The saturation field of the spin-(1, ½, ½) Heisenberg diamond chain with bonds between its nodes

Each cell n ∈ ℤ has spins aₙ, bₙ and cₙ of lengths 1, ½ and ½ (ħ = 1), and

H = H₀ − h Sᶻ_total, with H₀ = Σₙ [aₙ·bₙ + aₙ·cₙ + bₙ·aₙ₊₁ + cₙ·aₙ₊₁ + 2 bₙ·cₙ − aₙ·aₙ₊₁].

Bracket h_sat, the least h at which the polarized state is a ground state.

Upper bounds are rounded up, after adding a tiny safety margin.

The polarized state has ⟨H₀⟩ = 4 × 1/2 + 2 × 1/4 − 1 = 1.5 per cell. A magnon (one spin lowered by a step) of momentum k costs an eigenvalue of h + T, where the Hermitian matrix T has

T_aa = −2 cos k, T_bb = −3, T_cc = −3, T_ab = 0.5√2 (1 + e^(−ik)), T_ac = 0.5√2 (1 + e^(−ik)), T_bc = 1.

With u = cos k, det(h + T) = (h − 4)(h² − 2uh − 2h + 2u − 2). The largest root in h is the same at every k (a flat band). Below it a magnon lowers the energy, so h_sat ≥ h₁ = 4.

For each spin let ν = s − Sᶻ and β = S⁺/√(2s). Then, summing the quadratic form over sites, H = const + β†(h + T)β + V, with

V = Σₙ [ν(aₙ)ν(bₙ) + ν(aₙ)ν(cₙ) + ν(bₙ)ν(aₙ₊₁) + ν(cₙ)ν(aₙ₊₁) + 2 ν(bₙ)ν(cₙ) − ν(aₙ)ν(aₙ₊₁) + h ν(aₙ)(ν(aₙ) − 1)/2].

At h = 4, with |A|² = A†A, β†(h + T)β = Σₙ [(1/4) |a⁺ₙ + 2b⁺ₙ + 2c⁺ₙ + a⁺ₙ₊₁|² + (3/4) |a⁺ₙ − a⁺ₙ₊₁|²]. Magnons attract through ν(aₙ)ν(aₙ₊₁), so h₁ might not suffice.

From above, H is the sum of the translates of

K = a₁·b₁ + a₁·c₁ + b₁·a₂ + c₁·a₂ + 2 b₁·c₁ − a₁·a₂ − h[(1/2) (aᶻ₁ + aᶻ₂) + bᶻ₁ + cᶻ₁],

whose polarized state lies below all its states with 1, 2, 3 and 4 magnons beyond h ≈ 4.00000, 3.333, 2.740 and 2.315 respectively (no larger number needs more than the highest of these), so h_sat ≤ 4.00001.

So 4 ≤ h_sat ≤ 4.00001, which is within 0.00001 of h₁.

With coupling g on aₙ·aₙ₊₁, the cluster a₁…c₂ confirms each h₁ as h_sat to 0.00001:

g | h₁ | reached at
each of −0.25, −0.5, −1.5, −2 and −3 | 4 | every k